Seven s and d bosons between the U(5) and SU(3) limits: the lowest L = 4 level

In the interacting boson model of a nucleus, seven bosons occupy one s and five d states. With n_d the number of d bosons, d̃_m = (−1)^m d_(−m) and T_k = [d† × d̃] coupled to rank k,
H = 35 n_d − Q·Q, Q = d†s + s†d̃ − (√7/2) T₂,
in units of the quadrupole strength. Bound E, the lowest energy with angular momentum L = 4.

After allowing for any numerical error, bounds are rounded outwards (lower ones down, upper ones up), and gaps come from the printed numbers. In the pair matrices, diagonal elements are rounded down, and the others away from zero.

Q is a generator of SU(3), and Q·Q = C/2 − 3L(L + 1)/8, with the Casimir C = λ² + μ² + λμ + 3λ + 3μ. So at L = 4, H = f − 0.5 C, with f = 35 n_d + 7.5, and E is at least the sum of the parts' minima. This L needs n_d ≥ 2, so f ≥ 77.5. With C ≤ 14·17 (at λ = 14, μ = 0), E ≥ 77.5 − 119 ≥ −41.50.

H is also a sum over 21 pairs, once one-body terms are shared among 6 partners. On the pair states (s², d²) of spin 0, (sd, d²) of spin 2 and d² of spin 4, the pair Hamiltonian, rounded so that its lowest eigenvalues can only fall, is [−1.6667, −4.4722; −4.4722, 7.25], [2.5416, 3.7417; 3.7417, 11.5] and 9.75, with lowest eigenvalues ≥ −3.5233, 1.1844 and 9.75. So E ≥ 21·(−3.5233) ≥ −73.99. Fixing ⟨L·L⟩ = 20 gives −29.34. That optimum is no state, since its unrounded moments give ⟨|d†s − s†d̃|²⟩ ≈ −1.3.

Squares of one-body operators can't be negative, so they can be subtracted from H first, as can any multiple of L·L − 20, which vanishes in this sector. The best choice, rounded, is O₁†·O₁ + 1.11 (L·L − 20), with O₁ = −0.37 d†s + 1.48 s†d̃ + 0.11 (√7/2) T₂. The pair matrices become [−0.8377, −2.0232; −2.0232, 18.6276], [−0.3212, 3.5133; 3.5133, 16.269] and −1.0422, with lowest eigenvalues ≥ −1.0458, −1.0346 and −1.0422. So E ≥ 21·(−1.0458) ≥ −21.97. Unrounded, the bound is −21.94. Reoptimized, it falls to −29.34 without the squares of rank 2, while any other one kind can be left out to these digits.

The lowest L = 4 states of the three symmetry limits, and diagonalization (48 states), give upper bounds. The relaxations' moments are uncertified.
source | bound on E | ⟨n_d⟩ | ⟨n_d²⟩ | ⟨Q·Q⟩
U(5) vibrator | ≤ 18.51 | 2.00 | 4.00 | 51.50
O(6) γ-soft rotor | ≤ 35.11 | 3.25 | 12.04 | 78.64
SU(3) rotor | ≤ 48.25 | 4.56 | 22.35 | 111.50
diagonalization | ≤ 4.23 | 2.44 | 6.57 | 81.21
with squares (30 ms) | ≥ −21.94 | 0.95 | 5.58 | 55.31
pairs and L·L (20 ms) | ≥ −29.34 | 1.14 | 8.01 | 69.39
So −21.94 ≤ E ≤ 4.23, with the lower bound from the unrounded squares, which aren't printed. Relative to the quadrupole energy 81.21, the gaps are 56% for the separate Casimirs, 41% for pairs with ⟨L·L⟩ fixed and 32% with squares. Those last two fix only the mean of L·L, and mixing 2/21 of the true L = 14 level into the L = 0 one meets that at the energy (2/21)·204.75 + (19/21)·(−43.62) ≈ −19.97, which no positivity condition could exclude.

Two lower bounds and the upper bound, for even L up to 8:
L | Casimirs | with squares | E ≤
0 | −119.00 | −43.92 | −43.62
2 | −81.75 | −37.42 | −21.82
4 | −41.50 | −21.94 | 4.23
6 | 1.75 | 2.55 | 35.11
8 | 48.00 | 36.45 | 70.75
E(2) − E(0) lies between 6.20 and 22.10, and the ratio [E(4) − E(0)]/[E(2) − E(0)] between 0.99 and 7.72.